LiHe⁴⁺ at a bond length of 0.5 in a magnetic field of 6, m = −1: a lower bound from the local energy, built term by term

An electron moves around two fixed nuclei on the z axis: A, of charge 3, at z = −0.25, and B, of charge 2, at z = 0.25. Its distances are a from A, b from B and ρ from the axis. A magnetic field of strength 6 is parallel to z. In the symmetric gauge, and with spin left out, it adds 6²/8 times the squared distance from the axis, and 6/2 times the angular momentum about it. E is the lowest level with angular momentum −1 about the z axis. In atomic units, without the constant Coulomb energy between A and B,
  H = −∇²/2 + V, with V = −3/a − 2/b − 3 + 9ρ²/2.
A large variational calculation gives E ≈ −3.20712 (computed), and the continuum for this symmetry starts at 3. The task is to prove a lower bound without a basis set.

Use the prolate spheroidal coordinates λ = 2(a + b) and μ = 2(a − b), and let p = λ² − μ², so that λ ≥ 1, −1 ≤ μ ≤ 1 and V = 9(1 − μ²)(λ² − 1)/32 − 3 − 20λ/p + 4μ/p. The lowest state is unique and has no nodes beyond those that its symmetry forces, so it is χ times a function of λ and μ, where χ = x − iy. As ∇²χ = 0, ∇²(χf) = χΔf, where Δf = ∇²f + 2∇χ·∇f/χ. Then
  |∇λ|² = 16(λ² − 1)/p, |∇μ|² = 16(1 − μ²)/p, ∇λ·∇μ = 0, Δλ = 64λ/p, Δμ = −64μ/p.

The local energy of φ = χ exp(−S) is
  W = Hφ/φ = V + ΔS/2 − |∇S|²/2.
For any state ψ of this form, integration by parts gives ⟨ψ|H − W|ψ⟩ = ∫|∇ψ − ψ∇φ/φ|²/2 ≥ 0, so E ≥ inf W (Barta's inequality). Here S must be finite inside the region. It may have cusps, but no kink across a surface, which would add a delta function to W. W is concave in the coefficients of S, so optimizing them is a convex problem with one constraint for each configuration, and only a few constraints are active. Adding a multiple of f to S changes W at the rate Δf/2 − ∇S·∇f. It can raise the best bound by at most its coefficient times the sum of these rates, weighted by the active constraints' Lagrange multipliers. Limits are for ε → 0⁺. Where W diverges, the constraint is that its leading coefficient is not negative, and the rates are those of that coefficient. The rates use the printed coefficients. Multipliers and optimized values are only computed. The multipliers add up to 1, apart from those where W diverges, and negligible ones are left out. “Proved” means that W ≥ the bound, with its denominators cleared, was verified rigorously for all configurations by Bernstein subdivision. Proved bounds are rounded down, and the gaps and their percentages come from the bounds and E as printed.

Start with S = αλ + βμ, for which
  W = −8α²(λ² − 1)/p − 8β²(1 − μ²)/p + 9(1 − μ²)(λ² − 1)/32 − 3 + 4(8α − 5)λ/p + 4(1 − 8β)μ/p.
With β = 0.12 and α = 0.63, E ≥ −6.2 is proved, which leaves a gap of 3.0 to the computed E.
At the optimum, the active constraints are:
  (1) λ = 6, μ = 1 (on the axis, 1.3 from B): W = −8α² + 192α/35 − 32β/35 − 221/35, multiplier 1
  (2) λ = 1, μ = ε − 1 (at A): εW → 16α + 16β − 12, multiplier 0.17
  (3) λ = 1 + ε, μ = 1 (at B): εW → 16α − 16β − 8, multiplier 0.11
Constraint (1) lies on μ = 1, where
  W = −8α² − 3 + 4(1 − 8β)/(λ² − 1) + 4(8α − 5)λ/(λ² − 1).

Each new term comes from a scan of simple ones, with constants sized from the variational wave function. Every candidate in turn is added, with all the coefficients roughly optimized, and one is picked by how much of the gap it closes, with a penalty for a long Δf. The other candidates shown are sampled afterwards, favouring those that gain, but leaving out any that beat it or nearly tie. Pairs of the candidates shown are tried too, though some may be skipped. A pair is kept only if it looks clearly better than those tried that include the term picked and have no tiny coefficient. The search also tries dropping a term that it added earlier, or changing any constant in it. These tries are reported only when they are adopted.

Round 1. About 70 candidates are tried for a term γf, including these:
  f = λ², Δf = 32(5λ² − 1)/p. It makes ε²W → −32γ² at λ = 1/ε + 1, μ = 1, so γ = 0.
  f = μ³, Δf = 96(μ − 3μ³)/p.
  f = (1 − μ²)(λ² − 1), Δf = 128.
  f = μ²(1 − μ²)(λ² − 1), Δf = −32(1 − λ² − 10μ² + 6λ²μ² + 13μ⁴ − 9λ²μ⁴)/p.
  f = ln(1 + μ²), Δf = (32(1 − 5μ²)/(1 + μ²) + 64(μ⁴ − μ²)/(1 + μ²)²)/p.
With all the coefficients optimized again:
  f | rates at (1), (2), (3) | weighted sum | best γ | bound
  μ³ | −2.74, 48, −48 | 0.14 | no gain (meaning under about 1% of what is left to gain)
  (1 − μ²)(λ² − 1) | 64, 0, 0 | 64 | 0.045 | −3.62
  μ²(1 − μ²)(λ² − 1) | 64, 0, 0 | 64 | 0.028 | −5.10
  ln(1 + μ²) | −0.91, −16, −16 | −5.4 | −0.098 | −5.88
Keep (1 − μ²)(λ² − 1), so that S = αλ + βμ + γ(1 − μ²)(λ² − 1).
With γ = 0.045, β = 0.13 and α = 0.63, E ≥ −3.63 is proved, which leaves a gap of 0.42.
At the optimum, the active constraints are:
  (1) λ = 2.88, μ = −0.36 (0.63 from A): multiplier 1
  (2) λ = 1 + ε, μ = 1 (at B): εW → 16α − 16β − 8, multiplier 0.052
  (3) λ = 1, μ = ε − 1 (at A): εW → 16α + 16β − 12, multiplier 0.0016

Round 2. About 70 candidates are tried for a term δf, including these:
  f = ln(30 + λ² − μ²), Δf = (64(λ² − μ² − λ⁴ + μ⁴)/(30 + λ² − μ²)² − 32(2 − 5λ² − 5μ²)/(30 + λ² − μ²))/p.
  f = μ²(1 − μ²)(λ² − 1).
  f = ln(0.1 + μ²), Δf = (32(1 − 5μ²)/(0.1 + μ²) + 64(μ⁴ − μ²)/(0.1 + μ²)²)/p.
  f = λ(1 − μ²)(λ² − 1)/(10 + λ), Δf = (−128(λ − 2λ³ + λ³μ²)/(10 + λ) − 32(1 − 6λ² − μ² + 5λ⁴ + 6λ²μ² − 5λ⁴μ²)/(10 + λ)² + 32(λ − 2λ³ − λμ² + λ⁵ + 2λ³μ² − λ⁵μ²)/(10 + λ)³)/p.
With all the coefficients optimized again:
  f | rates at (1), (2), (3) | weighted sum | best δ | bound
  ln(30 + λ² − μ²) | 0.039, 2.1, 2.1 | 0.15 | 0.74 | −3.52
  μ²(1 − μ²)(λ² − 1) | 0.71, 0, 0 | 0.71 | no gain
  ln(0.1 + μ²) | −3.4, −29, −29 | −5.0 | −0.0014 | −3.61
  λ(1 − μ²)(λ² − 1)/(10 + λ) | 3.4, 0, 0 | 3.4 | 0.061 | −3.45
Keep λ(1 − μ²)(λ² − 1)/(10 + λ), so that S = αλ + βμ + γ(1 − μ²)(λ² − 1) + δλ(1 − μ²)(λ² − 1)/(10 + λ).
With δ = 0.06, γ = 0.03, β = 0.125 and α = 0.636, E ≥ −3.46 is proved, which leaves a gap of 0.25.
At the optimum, the active constraints are:
  (1) λ = 3.42, μ = −0.38 (0.76 from A): multiplier 0.75
  (2) λ = 1.9, μ = 1 (on the axis, 0.23 from B): multiplier 0.14
  (3) λ = 1.9, μ = −1 (on the axis, 0.23 from A): multiplier 0.11
Constraint (3) lies on μ = −1, where
  W = −8α² + 64γ − 3 + 64δλ/(10 + λ) + 4(8β − 1)/(λ² − 1) + 4(8α − 5)λ/(λ² − 1).

Round 3. About 70 candidates are tried for a term ηf, including these:
  f = μ²(1 − μ²)(λ² − 1).
  f = ln(30 + λ² − μ²).
  f = 1/(2 − μ), Δf = (32(1 − μ²)/(2 − μ)³ − 64μ/(2 − μ)²)/p.
  f = μ²/λ, Δf = 32(1/λ − μ²/λ³ − 6μ²/λ)/p.
With all the coefficients optimized again:
  f | rates at (1), (2), (3) | weighted sum | best η | bound
  μ²(1 − μ²)(λ² − 1) | −2.8, 64, 64 | 14 | 0.0010 | −3.441
  ln(30 + λ² − μ²) | −0.58, 2.7, 2.7 | 0.24 | 0.72 | −3.332
  1/(2 − μ) | 0.17, −12, 1.4 | −1.4 | −0.13 | −3.369
  μ²/λ | 0.35, −14, −14 | −3.2 | −0.054 | −3.383
Keep ln(30 + λ² − μ²), so that S = αλ + βμ + γ(1 − μ²)(λ² − 1) + δλ(1 − μ²)(λ² − 1)/(10 + λ) + η ln(30 + λ² − μ²).
With η = 0.7, δ = 0.07, γ = 0.0233, β = 0.125 and α = 0.534, E ≥ −3.337 is proved, which leaves a gap of 0.13.
At the optimum, the active constraints are:
  (1) λ = 3.73, μ = −0.64 (0.77 from A): multiplier 0.93
  (2) λ = 1.3, μ = −0.9 (0.10 from A): multiplier 0.04
  (3) λ = 1.2, μ = 1 (on the axis, 0.050 from B): multiplier 0.03
  (4) λ = 1/ε + 1, μ = 0 (far away, in the midplane): ε²W → −32γ² − 64γδ − 32δ² + 9/32, multiplier 0.12

Round 4. About 70 candidates are tried for a term ζf, including these:
  f = ln(1 + λ), Δf = (64λ/(1 + λ) − 16(λ² − 1)/(1 + λ)²)/p.
  f = μ²/λ², Δf = 32(1/λ² − 3μ²/λ⁴ − 6μ²/λ²)/p.
  f = ln(10 + λ²), Δf = (32(5λ² − 1)/(10 + λ²) + 64(λ² − λ⁴)/(10 + λ²)²)/p.
  f = μ²/(1 + μ²), Δf = 32(1 − 8μ² − μ⁴)/((1 + μ²)³(λ² − μ²)).
  f = (1 − μ²)(λ² − 1)/λ, Δf = 32(1/λ³ + 2/λ − μ²/λ³ + λ − 6μ²/λ + 3λμ²)/p.
With all the coefficients optimized again:
  f | rates at (1), (2), (3), (4) | weighted sum | best ζ | bound
  ln(1 + λ) | −1.3, 16, 34, 0 | 0.45 | 0.20 | −3.291
  μ²/λ² | 0.13, −51, −170, 0 | −7.0 | −0.017 | −3.303
  ln(10 + λ²) | −1.5, 9.6, 17, 0 | −0.50 | −0.34 | −3.275
  μ²/(1 + μ²) | −0.65, −18, −36, 0 | −2.4 | −0.027 | −3.296
  (1 − μ²)(λ² − 1)/λ | −1.3, 40, 53, 0 | 2.0 | 0.024 | −3.324
Keep ln(10 + λ²), so that S = αλ + βμ + γ(1 − μ²)(λ² − 1) + δλ(1 − μ²)(λ² − 1)/(10 + λ) + η ln(30 + λ² − μ²) + ζ ln(10 + λ²).
With ζ = −0.34, η = 1, δ = 0.06, γ = 0.026, β = 0.136 and α = 0.5895, E ≥ −3.276 is proved, which leaves a gap of 0.069.

In all, S = 0.5895λ + 0.136μ + 0.026(1 − μ²)(λ² − 1) + 0.06λ(1 − μ²)(λ² − 1)/(10 + λ) + ln(30 + λ² − μ²) − 0.34 ln(10 + λ²)
gives E ≥ −3.276. The gap is 2.3% of the first one, and 1.1% of the binding energy. Optimized, all the terms give −3.275, and leaving out one that was added earlier would give:
  without (1 − μ²)(λ² − 1): −4.22
  without λ(1 − μ²)(λ² − 1)/(10 + λ): −3.42
  without ln(30 + λ² − μ²): −3.45